Casimir bounds for a Heisenberg magnet on an infinite decorated chain of three sites per cell

Site i has spin sᵢ and spin vector Sᵢ (ħ = 1). H is the sum of h over all shifts of the site numbers by multiples of 3. Enclose the ground-state energy per cell, e₀, for
  (a) h = S₁·S₂ + S₁·S₄ + 3S₁·S₅ + S₂·S₃ + 2S₂·S₅, with spin 3/2 on sites 1 and 3; 2 on site 2
  (b) h = 4S₁·S₂ + 2S₁·S₄ + S₁·S₅ + 2S₂·S₃ + 4S₂·S₅, with all spins 3/2

(a) Giving each term its own lowest eigenvalue, e₀ ≥ −153/4. Larger blocks can do better, and the addition of angular momenta solves some of them. Translates of a term count as the same term.

If the spins of two groups of sites add up to p ≥ q, the scalar product of their spin vectors is at least −q(p + 1). Allowing stars (a site with some of its neighbours), write h as the sum of the left sides in
  (3/2)S₁·S₅ ≥ −(3/2)·(3/2)·3 = −27/4
  (1/2)S₄·(S₁ + S₇ + S₈) ≥ −(1/2)·(3/2)·6 = −9/2
  S₅·(S₁ + S₂ + S₄ + S₆ + S₈) ≥ −2·(19/2) = −19
The shared terms add up: 3/2 + 1/2 + 1 = 3 for S₁·S₅; (1/2)·2 = 1 for S₁·S₄; 1·2 = 2 for S₂·S₅. So e₀ ≥ −121/4 = −30.25.

Over all pairs of a group with total spin S, Σ Sᵢ·Sⱼ = [S(S+1) − Σ sᵢ(sᵢ+1)]/2. Allowing fully connected groups, write h as the sum of the left sides in
  (1/2)S₁·S₅ ≥ −(1/2)·(3/2)·3 = −9/4
  (1/2)S₄·(S₁ + S₇ + S₈) ≥ −9/2
  (1/2)S₅·(S₁ + S₆) ≥ −(1/2)·2·4 = −4
  (1/2)S₅·(S₁ + S₂ + S₆ + S₈) ≥ −(1/2)·2·8 = −8
  S₁·S₂ + S₁·S₅ + S₂·S₅ ≥ (3/4 − 15/4 − 2·6)/2 = −15/2
Here 1/2 + 1/2 + 1/2 + 1/2 + 1 = 3 for S₁·S₅; (1/2)·2 = 1 for S₁·S₄; 1/2 + 1/2 = 1 for S₂·S₃; (1/2)·2 + 1 = 2 for S₂·S₅. So e₀ ≥ −105/4 = −26.25. Allowing bipartite blocks (two groups with every bond between them) gains nothing.

For an upper bound, take the state, repeated every six sites, with
  S₄ + S₅ (spin 7/2) and S₁ + S₆ + S₈ (spin 5) coupled to spin 3/2 down, with scalar product −21 and ⟨S₁ᶻ⟩ = ⟨S₆ᶻ⟩ = −27/25, ⟨S₄ᶻ⟩ = 9/10, ⟨S₅ᶻ⟩ = 6/5, ⟨S₈ᶻ⟩ = −36/25
  S₃ᶻ = 3/2
In a group of sites at its largest spin p, Sᵢ acts as sᵢ/p times the group's spin, and an inner bond gives sᵢsⱼ. The moments follow from a rule: if spins p and q are coupled to total spin S with Sᶻ = S, the first has the mean z component [S(S+1) + p(p+1) − q(q+1)]/(2S + 2). A bond between separate factors of the state gives ⟨Sᵢᶻ⟩⟨Sⱼᶻ⟩. Two cells give e₀ ≤ [(−27/25)·(−36/25) − 27/10 + 3·(−18/5) + (−36/25)·(3/2) + 2·(−36/25)·(6/5) + 3 + (9/10)·(−27/25) + 3·(−18/5) − 18/5 + 2·(−24/5)]/2 = −19.7664.

Hence −26.25 ≤ e₀ ≤ −19.7664, a gap of 33% of the trial energy's depth below the spectrum's mean (at 0).

(b) Term by term, e₀ ≥ −195/4.

Allowing stars, write h as the sum of the left sides in
  S₁·S₂ ≥ −(3/2)·(5/2) = −15/4
  S₄·(S₁ + S₅ + S₇) ≥ −(3/2)·(11/2) = −33/4
  S₅·(S₂ + S₄ + S₆ + S₈) ≥ −(3/2)·7 = −21/2
  S₅·(S₁ + S₂ + S₄ + S₆ + S₈) ≥ −(3/2)·(17/2) = −51/4
Here 1 + 1 + 1 + 1 = 4 for S₁·S₂; 1·2 = 2 for S₁·S₄; 1·2 + 1·2 = 4 for S₂·S₅; 1 + 1 = 2 for S₂·S₃. So e₀ ≥ −141/4 = −35.25.

Allowing fully connected groups, write h as the sum of the left sides in
  (1/2)S₁·S₂ ≥ −(1/2)·(3/2)·(5/2) = −15/8
  (1/2)S₄·(S₁ + S₅ + S₇) ≥ −(1/2)·(3/2)·(11/2) = −33/8
  2S₅·(S₂ + S₄ + S₆ + S₈) ≥ −2·(3/2)·7 = −21
  S₁·S₄ + S₁·S₅ + S₄·S₅ ≥ (3/4 − 3·(15/4))/2 = −21/4
Here 1/2 + 1/2 + 2 + 1 = 4 for S₁·S₂; (1/2)·2 + 1 = 2 for S₁·S₄; 2·2 = 4 for S₂·S₅. So e₀ ≥ −129/4 = −32.25. Allowing bipartite blocks gains nothing.

For an upper bound, take the state, repeated every six sites, with
  S₄ + S₆ + S₈ (spin 9/2) and S₅ + S₇ (spin 3) coupled to spin 3/2 down, with scalar product −33/2 and ⟨S₄ᶻ⟩ = ⟨S₆ᶻ⟩ = ⟨S₈ᶻ⟩ = −11/10, ⟨S₅ᶻ⟩ = ⟨S₇ᶻ⟩ = 9/10
  S₃ᶻ = 3/2
Two cells give e₀ ≤ [4·(−11/4) + 2·(9/10)·(−11/10) + (9/10)·(9/10) + 2·(−11/10)·(3/2) + 4·(−11/10)·(9/10) + 4·(−11/4) + 2·(−11/4) + 9/4 + 2·(−11/4) + 4·(−11/4)]/2 = −25.09.

Hence −32.25 ≤ e₀ ≤ −25.09, a gap of 29% of the trial energy's depth below the spectrum's mean (at 0).